Barta and Temple with polynomials for a Coulomb-plus-linear potential in a ball

(a) A particle in the unit ball, with ψ = 0 on the boundary, has H = −∇² + V with V = 2/r + 8r (ħ²/2m = 1). E₀ is its lowest energy with angular momentum ℓ = 2. Enclose E₀.
(b) As in (a), with V = 4/r + 8r.
(c) As in (a), with V = 6/r + 8r.

Bounds are rounded outwards (lower ones down, upper ones up), the second level without V is rounded down, and energy variances are rounded up. Gaps and percentages come from the rounded numbers as printed.

(a) Writing ψ = r²Yf(r), with Y a spherical harmonic, makes f a radial function in 7 dimensions, with ∇²f = f″ + 6f′/r and weight r⁶.

If f > 0 inside, Barta's inequality gives E₀ ≥ inf U, where U = Hf/f.

For f = (1 − r)(1 − 3r/4) = 1 − 7r/4 + 3r²/4, Hf = 25/(2r) − 14 + 19r/2 − 14r² + 6r³, and
  r(4 − 3r)(U − 159/4) = 50 − 165r + 605r²/4 − 24r³ = (r − 2/3)²(281/4 − 24r) + 49(r − 13/21)² ≥ 0
so E₀ ≥ 159/4 = 39.75.

Without V the second level of this sector is j² > 82, with j the second zero of the Bessel function of order 5/2. As
  r(V − 8) = 2 − 8r + 8r² = 8(r − 1/2)² ≥ 0
H's second level is E₁ ≥ 82 + 8 = 90 = ρ. If E₁ ≥ ρ, then (H − E₀)(H − ρ) ≥ 0, so a state of mean energy η < ρ and variance σ² gives Temple's bounds η − σ²/(ρ − η) ≤ E₀ ≤ η.

For f = 1 − 7r/4 + 3r²/4, (H − 42)f = 25/(2r) − 56 + 83r − 91r²/2 + 6r³. Averaging over the normalized measure, ⟨rⁿ⟩ = 7/(n + 7). Then
  ‖f‖² = ⟨1 − 7r/2 + 73r²/16 − 21r³/8 + 9r⁴/16⟩ = 1 − 49/16 + 511/144 − 147/80 + 63/176 = 13/1980
  (f, (H − 42)f) = ⟨25/(2r) − 623/8 + 1523r/8 − 931r²/4 + 1183r³/8 − 357r⁴/8 + 9r⁵/2⟩ = 175/12 − 623/8 + 10661/64 − 6517/36 + 8281/80 − 2499/88 + 21/8 = −49/31680
  ‖(H − 42)f‖² = ⟨625/(4r²) − 1400/r + 5211 − 20867r/2 + 12135r² − 8225r³ + 12265r⁴/4 − 546r⁵ + 36r⁶⟩ = 875/4 − 4900/3 + 5211 − 146069/16 + 28315/3 − 11515/2 + 7805/4 − 637/2 + 252/13 = 15/208
so η = 42 + (−49/31680)/(13/1980) = 8687/208 and σ² = (15/208)/(13/1980) − (49/208)² < 11. Thus E₀ ≥ 8687/208 − 11/(90 − 8687/208) > 41.536.

So 41.536 ≤ E₀ ≤ 41.765, a gap of 0.69% of the kinetic energy (33.2). Numerically (uncertified) E₀ ≈ 41.6626. On the same scale the lower bounds 39.750 and 41.536 miss it by 5.8% and 0.38%, and the upper by 0.31%.

(b) For f = (1 − r)(1 − 3r/4) = 1 − 7r/4 + 3r²/4, Hf = 29/(2r) − 35/2 + 11r − 14r² + 6r³, and
  r(4 − 3r)(U − 171/4) = 58 − 183r + 641r²/4 − 24r³ = (r − 2/3)²(497/4 − 24r) + 4(r − 5/6)² ≥ 0
so E₀ ≥ 171/4 = 42.75.

As
  r(V − 56/5) = 4 − 56r/5 + 8r² = 8(r − 7/10)² + 2/25 ≥ 0
H's second level is E₁ ≥ 82 + 56/5 > 93 = ρ.

For f = 1 − r/2 − 3r²/2 + r³, (H − 45)f = 7/r − 26 + r/2 + 135r²/2 − 57r³ + 8r⁴. Averaging over the normalized measure, ⟨rⁿ⟩ = 7/(n + 7). Then
  ‖f‖² = ⟨1 − r − 11r²/4 + 7r³/2 + 5r⁴/4 − 3r⁵ + r⁶⟩ = 1 − 7/8 − 77/36 + 49/20 + 35/44 − 7/4 + 7/13 = 1031/51480
  (f, (H − 45)f) = ⟨7/r − 59/2 + 3r + 453r²/4 − 235r³/2 − 257r⁴/4 + 149r⁵ − 69r⁶ + 8r⁷⟩ = 49/6 − 59/2 + 21/8 + 1057/12 − 329/4 − 1799/44 + 1043/12 − 483/13 + 4 = 5/3432
  ‖(H − 45)f‖² = ⟨49/r² − 364/r + 683 + 919r − 17231r²/4 + 6287r³/2 + 16333r⁴/4 − 7687r⁵ + 4329r⁶ − 912r⁷ + 64r⁸⟩ = 343/5 − 1274/3 + 683 + 6433/8 − 120617/36 + 44009/20 + 114331/44 − 53809/12 + 2331 − 456 + 448/15 = 199/792
so η = 45 + (5/3432)/(1031/51480) = 46470/1031 and σ² = (199/792)/(1031/51480) − (75/1031)² < 12.6. Thus E₀ ≥ 46470/1031 − 12.6/(93 − 46470/1031) > 44.809.

So 44.809 ≤ E₀ ≤ 45.073, a gap of 0.80% of the kinetic energy (33.2). Numerically (uncertified) E₀ ≈ 44.9225. On the same scale the lower bounds 42.750 and 44.809 miss it by 6.5% and 0.34%, and the upper by 0.45%.

(c) For f = (1 − r)(1 − 3r/4) = 1 − 7r/4 + 3r²/4, Hf = 33/(2r) − 21 + 25r/2 − 14r² + 6r³, and
  r(4 − 3r)(U − 137/3) = 66 − 602r/3 + 169r² − 24r³ = (r − 2/3)²(153/2 − 24r) + (121/2)(r − 8/11)² ≥ 0
so E₀ ≥ 137/3 > 45.666.

As
  r(V − 69/5) = 6 − 69r/5 + 8r² = 8(r − 69/80)² + 39/800 ≥ 0
H's second level is E₁ ≥ 82 + 69/5 > 95 = ρ.

For f = 1 − r/2 − 3r²/2 + r³, (H − 48)f = 9/r − 30 − r + 74r² − 60r³ + 8r⁴. Averaging over the normalized measure, ⟨rⁿ⟩ = 7/(n + 7). Then
  ‖f‖² = ⟨1 − r − 11r²/4 + 7r³/2 + 5r⁴/4 − 3r⁵ + r⁶⟩ = 1 − 7/8 − 77/36 + 49/20 + 35/44 − 7/4 + 7/13 = 1031/51480
  (f, (H − 48)f) = ⟨9/r − 69/2 + r/2 + 257r²/2 − 251r³/2 − 74r⁴ + 160r⁵ − 72r⁶ + 8r⁷⟩ = 21/2 − 69/2 + 7/16 + 1799/18 − 1757/20 − 518/11 + 280/3 − 504/13 + 4 = 529/102960
  ‖(H − 48)f‖² = ⟨81/r² − 540/r + 882 + 1392r − 5519r² + 3596r³ + 5116r⁴ − 8896r⁵ + 4784r⁶ − 960r⁷ + 64r⁸⟩ = 567/5 − 630 + 882 + 1218 − 38633/9 + 12586/5 + 35812/11 − 15568/3 + 2576 − 480 + 448/15 = 106/495
so η = 48 + (529/102960)/(1031/51480) = 99505/2062 and σ² = (106/495)/(1031/51480) − (529/2062)² < 10.7. Thus E₀ ≥ 99505/2062 − 10.7/(95 − 99505/2062) > 48.027.

So 48.027 ≤ E₀ ≤ 48.257, a gap of 0.69% of the kinetic energy (33.3). Numerically (uncertified) E₀ ≈ 48.1545. On the same scale the lower bounds 45.666 and 48.027 miss it by 7.5% and 0.38%, and the upper by 0.31%.